Gap of a valence-bond solid of spins 2, 3/2 and 5/2

An infinite chain repeats the sites A, B, C, D, of spins 2, 3/2, 2, 5/2. H = Σhᵢ has P(7/2) on AB, P(5/2) + (1/2)P(7/2) on BC, P(7/2) + (1/2)P(9/2) on CD and P(5/2) + (1/2)P(7/2) + (1/3)P(9/2) on DA, where P(J) projects two neighbours on total spin J. Bound the bulk gap Δ.

All bounds are rounded outwards (lower ones down, upper ones up). The percentage width comes from the printed bounds, as does the percentage after “at least”, which is rounded down.

The ground state Ω has n = 1, 2, 2, 3 spin-½ singlets on AB, BC, CD, DA, which caps J at 5/2, 3/2, 5/2, 3/2, and is unique by the AKLT argument. With x = Sᵢ·Sᵢ₊₁:
AB: J = 1/2, 3/2, 5/2, 7/2 has x = −9/2, −3, −1/2, 3, so h = (2x + 9)(x + 3)(2x + 1)/630
BC: J = 1/2, 3/2, 5/2, 7/2 has x = −9/2, −3, −1/2, 3, so h = −(2x + 9)(x + 3)(16x − 55)/1260
CD: J = 1/2, 3/2, 5/2, 7/2, 9/2 has x = −7, −11/2, −3, 1/2, 5, so h = −(x + 7)(2x + 11)(x + 3)(118x − 635)/181440
DA: J = 1/2, 3/2, 5/2, 7/2, 9/2 has x = −7, −11/2, −3, 1/2, 5, so h = (x + 7)(2x + 11)(50x² − 307x + 330)/34020

Upper bounds. The single mode ΣuᵢSᵢᶻΩ is orthogonal to Ω. Sᵢᶻ raises a bond's total spin J by at most 1, so the bond costs K|uᵢ − uᵢ₊₁|², with K the product of the top J's probability, the mean squared matrix element and the first penalty. Correlations are ⟨SᵢᶻSⱼᶻ⟩ = (Sᵢ+1)(Sⱼ+1)/3 times −n/(n+2) for each bond between.
bond | J: probability | squared element | K | −n/(n+2)
AB | 1/2: 1/4, 3/2: 2/5, 5/2: 7/20 | 5/2 → 7/2: 8/21 | 2/15 | −1/3
BC | 1/2: 1/2, 3/2: 1/2 | 3/2 → 5/2: 7/10 | 7/20 | −1/2
CD | 1/2: 3/10, 3/2: 21/50, 5/2: 7/25 | 5/2 → 7/2: 6/7 | 6/25 | −1/2
DA | 1/2: 8/15, 3/2: 7/15 | 3/2 → 5/2: 6/5 | 14/25 | −3/5
For uᵢ = (−1)ⁱ a cell has energy 77/15 and squared norm 576/19, so Δ ≤ 1463/8640. Optimizing a plane wave that alters Ω's matrix-product tensors on 1, 2, 3 sites (23, 107, 434 parameters, 0.7 s) gives Δ ≤ 0.160, 0.128, 0.124 at a phase per cell of 0. On 2 sites, waves with Sᶻ = 0, 1, 2 give 0.128, 0.128, 0.334.

On three sites the penalized spins of the two bonds overlap by 6j symbols. The lowest sectors of h₁ + h₂ with several states in which both bonds can be penalized:
sites | total spin | bond spins | overlaps | least nonzero level
ABC | 3/2 | 7/2 × 5/2,7/2 | [[4√3/35,1/35]] | 2450E³ − 6125E² + 4803E − 1176 = 0, E = 0.4990
ABC | 5/2 | 7/2 × 5/2,7/2 | [[9√3/35,4/35]] | 2450E³ − 6125E² + 4398E − 966 = 0, E = 0.4616
ABC | 7/2 | 7/2 × 5/2,7/2 | [[2√6/7,2/7]] | 98E³ − 245E² + 144E − 21 = 0, E = 0.2227
BCD | 2 | 5/2,7/2 × 7/2 | [[9√3/35], [4/35]] | 2450E³ − 6125E² + 4398E − 966 = 0, E = 0.4616
BCD | 3 | 5/2,7/2 × 7/2,9/2 | [[19√15/105,√30/21], [4√3/21,√6/42]] | 5880E⁴ − 17640E³ + 15697E² − 5142E + 486 = 0, E = 0.1577
BCD | 4 | 5/2,7/2 × 7/2,9/2 | [[5√5/21,√154/21], [4√11/21,√70/42]] | 3528E³ − 10584E² + 9111E − 2242 = 0, E = 0.4304
CDA | 5/2 | 7/2,9/2 × 5/2,7/2,9/2 | [[2√3/5,17/45,2√5/63], [√15/14,2√5/63,1/126]] | 0.1351
CDA | 7/2 | 7/2,9/2 × 5/2,7/2,9/2 | [[√6/6,2/3,√110/42], [√165/21,√110/42,1/21]] | 0.3280
CDA | 9/2 | 7/2,9/2 × 5/2,7/2,9/2 | [[−2√33/21,13/21,2√35/21], [√1155/42,2√35/21,1/6]] | 10584E³ − 35280E² + 34312E − 8725 = 0, E = 0.3971
DAB | 3 | 5/2,7/2,9/2 × 7/2 | [[9√30/70], [4√3/21], [√6/42]] | 4410E⁴ − 12495E³ + 10063E² − 2995E + 288 = 0, E = 0.1960
DAB | 4 | 5/2,7/2,9/2 × 7/2 | [[√110/14], [4√11/21], [√70/42]] | 2646E³ − 7497E² + 5449E − 1093 = 0, E = 0.3424
DAB | 5 | 7/2,9/2 × 7/2 | [[4√21/21], [√105/21]] | 126E² − 231E + 68 = 0, E = (77 − √2121)/84
Over all sectors, listed or not, the nonzero levels are at least 0.2226 on ABC; 0.1576 on BCD; 0.135 on CDA; 0.1959 on DAB. As H² ≥ Σ(hᵢ + hᵢ₊₁)² − Σhᵢ², and h² is at most its largest weight times h, H² ≥ γH holds with γ, set by CD, equal to 0.1576 + 0.135 − 1, which is not positive.

Lower bounds. Let εₘ be the least nonzero level of m consecutive terms with open ends. Terms more than 1 apart commute, so their products are ≥ 0, and ‖h‖ ≤ 1. Squaring the block and adding its translates, as Knabe did, then gives Δ ≥ (mεₘ − 1)/(m − 1), which no length below makes positive. More flexibly, a semidefinite program makes Σᵢⱼhᵢhⱼ/(m − |i − j|) − γΣhᵢ/m + Y⊗1 − 1⊗Y ≥ 0 on the block, where Y acts on the excited states of m − 1 terms, within each total spin. Over all translates Y cancels and only distant products are missing, so H² ≥ γH and Δ ≥ γ.
m | largest matrix | εₘ ≥ | its total spin and sites | unknowns in Y | γ | seconds
2 | 5 | 0.1350 | 5/2, CDA | 8 | fails (≈ −0.55) | 0.07
3 | 16 | 0.1355 | 1, BCDA | 124 | 0.0147 | 0.4
4 | 72 | 0.1373 | 5/2, BCDAB | 1959 | 0.108 | 4
5 | 312 | 0.1413 | 1/2, ABCDAB | – | not run | 0.9

What mattered at m = 4. Each version of that inequality is limited by a worst block state (uncertified), whose products at distance 0, 1, … add up to about the best γ, in units of its energy. With Y = 0 it has 29, 48, 17, 6% of its energy on successive terms, whereas Y forces equal shares, on average over where the block starts.
version | % of its energy in the leading parts of h | products by distance | γ
Y = 0 | DA(5/2): 38, CD(7/2): 27, AB(7/2): 17, DA(7/2): 10, the rest: 8 | 0.940, −1.115, 0.106, 0.003 | none
no products beyond distance 1 | CD(7/2): 27, DA(5/2): 22, BC(5/2): 20, AB(7/2): 19, the rest: 12 | 0.941, −1.100 | none
full | CD(7/2): 32, DA(5/2): 24, BC(5/2): 19, AB(7/2): 17, the rest: 8 | 0.962, −0.994, 0.133, 0.007 | 0.108

So 0.108 ≤ Δ ≤ 0.124, a width of 13% of the upper bound. The bound from the best explicit u above is too high by at least 36%.